First stop band of a dielectric stack of two layers

An infinite stack of period 1 has thicknesses d = 0.1 and 0.9 and permittivities ε = 3 and 6. Let ν be the period over the vacuum wavelength, and λ = (2πν)². At normal incidence −(p u′)′ = λ w u, with p = 1 and w = ε. Bound the edges ν₁ and ν₂ of the first gap.

Bounds are rounded outwards (lower ones down, upper ones up). Percentages come from the printed numbers, and those after “at least” are rounded down.

The edges are the two lowest antiperiodic eigenvalues λⱼ = 1/xⱼ, and by Hadamard's theorem the period's transfer matrix has (2 + tr T)/4 = Π(1 − λxⱼ). A layer with r = d/p, m = wd and φ² = λrm multiplies (u, pu′) by [[cos φ, r sin φ/φ], [−λm sin φ/φ, cos φ]]. The running product T is a power series with exact rational coefficients, shown here cut short and rounded:

through layer | r | m | T₁₁ | T₁₂ | T₂₁ | T₂₂
1 | 0.1 | 0.3 | 1 − 0.015λ + 0.0000375λ² | 0.1 − 0.0005λ | −0.3λ + 0.0015λ² | 1 − 0.015λ + 0.0000375λ²
2 | 0.9 | 5.4 | 1 − 2.715λ + 1.2407λ² | 1 − 0.986λ | −5.7λ + 5.1855λ² | 1 − 2.985λ + 1.4607λ²

The full, unrounded product has
(2 + tr T)/4 ≈ 1 − 1.425 λ + 0.6753563 λ² − 0.1278226 λ³ + 0.01294513 λ⁴ − 0.0008150458 λ⁵ + …

The xⱼ are the Green's operator's eigenvalues, all positive, and Newton's identities give its traces sₙ = Σ xⱼⁿ:
s₁ = Σr Σm/4 = 1×5.7/4 = 1.425
s₂ ≈ 1.425 s₁ − 0.6753563 × 2 ≈ 0.6799124
s₃ ≈ 1.425 s₂ − 0.6753563 s₁ + 0.1278226 × 3 ≈ 0.3899602
s₄ ≈ 1.425 s₃ − 0.6753563 s₂ + 0.1278226 s₁ − 0.01294513 × 4 ≈ 0.2268768
s₅ ≈ 1.425 s₄ − 0.6753563 s₃ + 0.1278226 s₂ − 0.01294513 s₁ + 0.0008150458 × 5 ≈ 0.1324740

Since x₁ ≤ s₁, ν₁ ≥ 0.133 (Lyapunov, Krein). The ratio sₙ/sₙ₋₁ bounds x₁ from below, being a weighted mean of the xⱼ. Likewise the roots of (s₃ − xs₂)(s₅ − xs₄) = (s₄ − xs₃)² are Ritz values, and bound x₁ and x₂ from below. From these s₂ to s₅, x² − 0.730456x + 0.0852637 ≈ 0, so x₁ ≥ 0.58460 and x₂ ≥ 0.145. Each leaves less of s₅ for the other: x₁⁵ + x₂⁵ ≤ s₅, with x₂ ≤ x₁, gives x₁ ≤ 0.66740 and x₂ ≤ 0.578. The exact traces confirm all four. Without rounding, in terms of ν = 1/(2π√x), and ending at other traces, against a true gap of about 0.01063 (uncertified, from the roots of 2 + tr T):

last trace | ν₁ | ν₂ | share of the gap proved
1 | ≥ 0.133 | ≥ 0.188 | none
2 | [0.175, 0.231] | ≥ 0.208 | none
3 | [0.186, 0.211] | ≥ 0.209 | none
4 | [0.191, 0.209] | [0.209, 0.794] | none
5 | [0.194, 0.209] | [0.209, 0.417] | none
6 | [0.1979, 0.2075] | [0.210, 0.250] | 23.5%
7 | [0.2028, 0.2054] | [0.2125, 0.2184] | 66.8%
8 | [0.20405, 0.20437] | [0.21446, 0.21521] | 94.9%
9 | [0.204191, 0.204226] | [0.214795, 0.214885] | 99.4%

Nine traces take 11 ms and forbid 0.204226 < ν < 0.214795, a band 5.0% as wide as its central frequency. By their upper bounds, the two edges supply at least 42% and 38% of s₁, and 57% and 42% of s₃. The travel time is Σ√(rm) ≈ 0.1732 + 2.205, so Bragg's condition gives ν ≈ 0.210, inside the gap.